Rydberg blockade on a 16-site patch of the honeycomb lattice, at detuning Δ = 0

16 atoms sit on a triangular grid of spacing 1 (dots are empty):
 .   .   1   .   .
   2   3   .   .   .
 4   .   5   6   .
   7   8   .   9   .
 .   .  10  11   .
   .  12   .  13  14
 .   .  15  16   .
A radius of 1.3 blockades 18 pairs: 1–3, 2–3, 2–4, 3–5, 4–7, 5–6, 5–8, 6–9, 7–8, 8–10, 9–11, 10–11, 10–12, 11–13, 12–15, 13–14, 13–16, 15–16. No such pair may be doubly excited. In units of half the Rabi frequency, H = −Σ σˣᵢ − Δk on the allowed configurations, where k counts excited atoms and Δ = 0. Bound the lowest energy E₀.

Bounds, including those on Hψ/ψ, ⟨k⟩ and the cliques' levels, are rounded outwards (lower ones down, upper ones up). Widths come from the printed bounds.

Keeping the blockade only inside the cliques {1,3}, {2,4}, {5,6}, {7,8}, {9,11}, {10,12}, {13,14}, {15,16} enlarges the space, which can only lower the energy. Each clique is then a superatom whose drive grows as √size, with lowest level −√2 > −1.415, so E₀ ≥ −8×1.415 = −11.32.

Off-diagonal elements are ≤ 0, so E₀ ≥ min Hψ/ψ for any ψ > 0 (Barta). The N(k) configurations with k excitations leave at most F(k) atoms free to be excited. Take ψ = 0.71ᵏ. Then Hψ/ψ (last column) is lowest for an excited set that leaves the most free:
k | N | such a set | its free atoms | F | −k/0.71 − 0.71F ≥
0 | 1 | {} | {1…16} | 16 | −11.36
1 | 16 | {1} | {2,4…16} | 14 | −11.35
2 | 102 | {1,2} | {5…16} | 12 | −11.34
3 | 334 | {1,2,7} | {5,6,9…16} | 10 | −11.33
4 | 604 | {1,2,5,7} | {9…16} | 8 | −11.32
5 | 604 | {1,2,5,7,9} | {10,12…16} | 6 | −11.31
6 | 319 | {1,2,5,7,9,10} | {13,14,15,16} | 4 | −11.3
7 | 82 | {1,2,5,7,9,10,14} | {15,16} | 2 | −11.28
8 | 9 | {1,2,5,7,9,10,13,15} | {} | 0 | −11.27
So this ψ gives E₀ ≥ −11.36. From above, ψ = 0.65ᵏ weights the rows by N×0.4225ᵏ ≈ 1, 6.76, 18.2, 25.2, 19.2, 8.13, 1.81, 0.197, 0.00914. The unrounded weights give ⟨k⟩ ≥ 3.0876, so E₀ ≤ −(2/0.65)⟨k⟩ ≤ −9.50.

Now let ψ be any function of k. Barta gives E₀ ≥ −11.32 if every ratio r(k) = ψ(k+1)/ψ(k) has F(k)r(k) ≤ 11.32 − k/r(k−1). Rounding each down:
  r(0) = 11.32/16 → 0.707
  r(1) = (11.32 − 1/0.707)/14 → 0.707
  r(2) = (11.32 − 2/0.707)/12 → 0.707
  r(3) = (11.32 − 3/0.707)/10 → 0.707
  r(4) = (11.32 − 4/0.707)/8 → 0.707
  r(5) = (11.32 − 5/0.707)/6 → 0.707
  r(6) = (11.32 − 6/0.707)/4 → 0.708
  r(7) = (11.32 − 7/0.708)/2 → 0.716
and finally 11.32 − 8/0.716 ≈ 0.15 ≥ 0. This is a tridiagonal eigenproblem with squared off-diagonals (k+1)F(k) = 16, 28, 36, 40, 40, 36, 28, 16. Rayleigh's upper bound replaces F(k) by its mean (k+1)N(k+1)/N(k), giving 16, 2²×102/16 ≈ 25.5, 3²×334/102 ≈ 29.5, 4²×604/334 ≈ 28.9, 5²×604/604 ≈ 25.0, 6²×319/604 ≈ 19.0, 7²×82/319 ≈ 12.6, 8²×9/82 ≈ 7.02.

Barta's and Rayleigh's bounds, each optimized separately, with parameters counted after symmetry and widths relative to the 9.7121 that driving provably gains:
  ψ(k), from the two tridiagonal eigenvalues (8 parameters): [−11.3138, −9.5138], 19%
  a factor per excited atom (8 parameters): [−11.3138, −9.6629], 17%
  × a function of k (15 parameters): [−10.8326, −9.6685], 12%
  × a factor per free atom (22 parameters, 0.3 s): [−9.9323, −9.7073], 2.3%
  × pair factors at distance 2 in the blockade graph (31 parameters, 0.5 s): [−9.8687, −9.7081], 1.7%
  eigenvector (all 2071 configurations): [−9.7122, −9.7121]

Elsewhere ψ(k) gives [−3.60, −3.42] at Δ = −4, [−21.86, −19.20] at Δ = 2 and [−160.80, −160.35] at Δ = 20. For large Δ the ends approach −8Δ − 16/Δ and −8Δ − 7.02/Δ.